H₂⁺ at a bond length of 1 in a spheroidal cavity, lowest σu state: a lower bound from the local energy, built term by term

An electron moves around two fixed nuclei on the z axis: A, of charge 1, at z = −0.5, and B, of charge 1, at z = 0.5. Its distances are a from A and b from B. A hard wall confines it to a + b ≤ 2. E is the lowest level with angular momentum 0 about the z axis that is odd in z. In atomic units, without the constant Coulomb energy between A and B,
  H = −∇²/2 + V, with V = −1/a − 1/b.
A large variational calculation gives E ≈ 6.7780 (computed). The task is to prove a lower bound without a basis set.

The configurations are |a − b| ≤ 1 ≤ a + b ≤ 2. Let c = (a² + b² − 1)/(2ab), the cosine of the angle between the directions to A and B. Also z = (a² − b²)/2. The lowest state is unique and has no nodes beyond those that its symmetry forces, so it is χ times a function of a and b that is symmetric in a and b, where χ = z. As ∇²χ = 0, ∇²(χf) = χΔf, where Δf = ∇²f + 2∇χ·∇f/χ. Then
  |∇a|² = 1, |∇b|² = 1, ∇a·∇b = c, Δa = 1/(az) + 4/a, Δb = 4/b − 1/(bz).

The local energy of φ = χ exp(−S) is
  W = Hφ/φ = V + ΔS/2 − |∇S|²/2.
For any state ψ of this form, integration by parts gives ⟨ψ|H − W|ψ⟩ = ∫|∇ψ − ψ∇φ/φ|²/2 ≥ 0, so E ≥ inf W (Barta's inequality). Here S must be finite inside the region. It may have cusps, but no kink across a surface, which would add a delta function to W. W is concave in the coefficients of S, so optimizing them is a convex problem with one constraint for each configuration, and only a few constraints are active. Adding a multiple of f to S changes W at the rate Δf/2 − ∇S·∇f. It can raise the best bound by at most its coefficient times the sum of these rates, weighted by the active constraints' Lagrange multipliers. Limits are for ε → 0⁺. Where W diverges, the constraint is that its leading coefficient is not negative, and the rates are those of that coefficient. The rates use the printed coefficients. Multipliers and optimized values are only computed. The multipliers add up to 1, apart from those where W diverges, and negligible ones are left out. “Proved” means that W ≥ the bound, with its denominators cleared, was verified rigorously for all configurations by Bernstein subdivision. Proved bounds are rounded down, and the gaps and their percentages come from the bounds and E as printed.

Start with S = α(a + b) + β ln(2 − a − b), for which
  W = α/(2az) − α/(2bz) + (2α − 1)/a + (2α − 1)/b − β/(2az(2 − a − b)) + β/(2bz(2 − a − b)) − 2β/(a(2 − a − b)) − 2β/(b(2 − a − b)) − β/(2 − a − b)² − βc/(2 − a − b)² − (α − β/(2 − a − b))² − c(α − β/(2 − a − b))².
With β = −1 and α = 1, E ≥ 4 is proved, which leaves a gap of 2.8 to the computed E.
At the optimum, the active constraints are:
  (1) a = 0.78, b = 0.78 (in the midplane): multiplier 0.51
  (2) a = 0.5, b = 0.5 (between A and B, in the midplane): W = 4α − 4β − 4, multiplier 0.49
  (3) a = 1 − ε, b = 1 − ε (at the wall, in the midplane): ε²W → −3β²/8 − 3β/8, multiplier 1.7

Each new term comes from a scan of simple ones, with constants sized from the variational wave function. Every candidate in turn is added, with all the coefficients roughly optimized, and one is picked by how much of the gap it closes, with a penalty for a long Δf. The other candidates shown are sampled afterwards, favouring those that gain, but leaving out any that beat it or nearly tie. Pairs of the candidates shown are tried too, though some may be skipped. A pair is kept only if it looks clearly better than those tried that include the term picked and have no tiny coefficient. The search also tries dropping a term that it added earlier, or changing any constant in it. These tries are reported only when they are adopted.

Round 1. About 40 candidates are tried for a term γf, including these:
  f = ln(2 + a²) + ln(2 + b²), Δf = 2/(z(2 + a²)) + 10/(2 + a²) − 4a²/(2 + a²)² − 2/(z(2 + b²)) + 10/(2 + b²) − 4b²/(2 + b²)².
  f = (a − b)², Δf = 2a/(bz) − 2b/(az) + 20 − 8a/b − 8b/a − 4c.
  f = ab/(1 + a + b), Δf = −(3a + 3b + 2a² + 2ab + 2b² − 5a³ − 3a²b − 3ab² − 5b³ − 4a⁴ − 4a³b − 4ab³ − 4b⁴)/(ab(1 + a + b)²(a + b)).
  f = (a + b)³, Δf = −6(2 − 3a² − 6ab − 3b²)(a + b)/(ab).
  f = 1/(a² + b²), Δf = −4(2 + a² + b²)/(a² + b²)³.
With all the coefficients optimized again:
  f | rates at (1), (2), (3) | weighted sum | best γ | bound
  ln(2 + a²) + ln(2 + b²) | −1.4, 3.9, 0 | 1.2 | 1.4 | 5.59
  (a − b)² | 4.9, 12, 0 | 8.4 | 0.31 | 6.23
  ab/(1 + a + b) | −1.2, −0.75, 0 | −0.98 | −2.8 | 6.04
  (a + b)³ | −15.5, 12, 0 | −2.0 | no gain (meaning under about 1% of what is left to gain)
  1/(a² + b²) | 4.6, −40, 0 | −17 | −0.40 | 4.50
Keep (a − b)², so that S = α(a + b) + β ln(2 − a − b) + γ(a − b)².
With γ = 0.31, β = −1 and α = 0.75, E ≥ 6.22 is proved, which leaves a gap of 0.56.
At the optimum, the active constraints are:
  (1) a = 1.05, b = 0.32 (on the side of B): multiplier 1
  (2) a = 1 − ε, b = 1 − ε (at the wall, in the midplane): ε²W → −3β²/8 − 3β/8, multiplier 8.6

Round 2. About 40 candidates are tried for a term δf, including these:
  f = ln(1 + a + b), Δf = −(2 − 3a − 3b)/(ab(a + b)).
  f = a/(2 + a) + b/(2 + b), Δf = 1/(az(2 + a)) + 4/(a(2 + a)) − 1/(z(2 + a)²) − 6/(2 + a)² + 2a/(2 + a)³ − 1/(bz(2 + b)) + 4/(b(2 + b)) + 1/(z(2 + b)²) − 6/(2 + b)² + 2b/(2 + b)³.
  f = ln(2 + (a − b)²), Δf = 6(2 − 3a² + 6ab − 3b² − a⁴ + 4a³b − 6a²b² + 4ab³ − b⁴)/(ab(2 + a² − 2ab + b²)²).
  f = (a − b)⁶, Δf = 6(7 − 9a² + 18ab − 9b²)(a − b)⁴/(ab).
  f = ln(2.5 − a − b), Δf = −1/(az(2.5 − a − b)) + 1/(bz(2.5 − a − b)) − 4/(a(2.5 − a − b)) − 4/(b(2.5 − a − b)) − 2(1 + c)/(2.5 − a − b)².
One more from the sample is left out, because its weighted sum of rates is unreliable.
With all the coefficients optimized again:
  f | rates at (1), (2) | weighted sum | best δ | bound
  ln(1 + a + b) | −0.28, 0 | −0.28 | −1.3 | 6.48
  a/(2 + a) + b/(2 + b) | −0.19, 0 | −0.19 | −1.4 | 6.42
  ln(2 + (a − b)²) | −0.20, 0 | −0.2 | −0.15 | 6.26
  (a − b)⁶ | 4.8, 0 | 4.8 | 0.0071 | 6.26
  ln(2.5 − a − b) | −0.92, 0 | −0.92 | −0.52 | 6.66
Keep ln(2.5 − a − b), so that S = α(a + b) + β ln(2 − a − b) + γ(a − b)² + δ ln(2.5 − a − b).
With δ = −0.5, γ = 0.336, β = −0.977 and α = 0.41, E ≥ 6.652 is proved, which leaves a gap of 0.13.
At the optimum, the active constraints are:
  (1) a = 1.06, b = 0.33 (on the side of B): multiplier 0.77
  (2) a = 0.865, b = 0.135 (between A and B, on the side of B): multiplier 0.19
  (3) a = 1.28, b = 0.58 (on the side of B): multiplier 0.04
Constraint (2) lies on a = 0.5 + 0.5ℓ, b = 0.5 − 0.5ℓ for some ℓ, where
  W = 4γ − 8γ²ℓ² + 2(3α − 3β − 2δ)/(3ℓ(1 + ℓ)) + 2(6α − 6β + 6γ − 4δ − 3)/(3(1 + ℓ)) + 8γℓ/(1 + ℓ) − 2(3α − 3β − 2δ)/(3ℓ(1 − ℓ)) + 2(6α − 6β + 6γ − 4δ − 3)/(3(1 − ℓ)) − 8γℓ/(1 − ℓ).

Round 3. About 30 candidates are tried for a term ηf, including these:
  f = a/(0.2 + a) + b/(0.2 + b), Δf = 1/(az(0.2 + a)) + 4/(a(0.2 + a)) − 1/(z(0.2 + a)²) − 6/(0.2 + a)² + 2a/(0.2 + a)³ − 1/(bz(0.2 + b)) + 4/(b(0.2 + b)) + 1/(z(0.2 + b)²) − 6/(0.2 + b)² + 2b/(0.2 + b)³.
  f = ln(0.2 + a²) + ln(0.2 + b²), Δf = 2/(z(0.2 + a²)) + 10/(0.2 + a²) − 4a²/(0.2 + a²)² − 2/(z(0.2 + b²)) + 10/(0.2 + b²) − 4b²/(0.2 + b²)².
  f = (a − b)⁴, Δf = 4(5 − 7a² + 14ab − 7b²)(a − b)²/(ab).
  f = a/(0.5 + a) + b/(0.5 + b), Δf = 1/(az(0.5 + a)) + 4/(a(0.5 + a)) − 1/(z(0.5 + a)²) − 6/(0.5 + a)² + 2a/(0.5 + a)³ − 1/(bz(0.5 + b)) + 4/(b(0.5 + b)) + 1/(z(0.5 + b)²) − 6/(0.5 + b)² + 2b/(0.5 + b)³.
With all the coefficients optimized again:
  f | rates at (1), (2), (3) | weighted sum | best η | bound
  a/(0.2 + a) + b/(0.2 + b) | −1.5, 5.1, −5.2 | −0.39 | −0.0097 | 6.658
  ln(0.2 + a²) + ln(0.2 + b²) | −0.581, 15.5, −41.3 | 0.85 | 0.0070 | 6.658
  (a − b)⁴ | 2.8, 8.5, 1.6 | 3.8 | 0.016 | 6.715
  a/(0.5 + a) + b/(0.5 + b) | −1.08, 5.64, −7.13 | −0.045 | no gain
Keep (a − b)⁴, so that S = α(a + b) + β ln(2 − a − b) + γ(a − b)² + δ ln(2.5 − a − b) + η(a − b)⁴.
With η = 0.016, δ = −0.54, γ = 0.322, β = −0.9689 and α = 0.3834, E ≥ 6.713 is proved, which leaves a gap of 0.065.

So far, S = 0.3834(a + b) − 0.9689 ln(2 − a − b) + 0.322(a − b)² − 0.54 ln(2.5 − a − b) + 0.016(a − b)⁴
gives E ≥ 6.713. The gap is 2.3% of the first one. Optimized, all the terms give 6.715, and leaving out one that was added earlier would give:
  without (a − b)²: 4.1
  without ln(2.5 − a − b): 6.27

The search went further. Those steps are left out, as each gained little or was not proved, but they did lead to a better bound. The best one proved is E ≥ 6.718, which leaves a gap of 0.060, and comes from
  S = 0.3863(a + b) − 0.972 ln(2 − a − b) + 0.3227(a − b)² − 0.53 ln(2.5 − a − b) + 0.014(a − b)⁴ + 0.0017(a − b)⁶.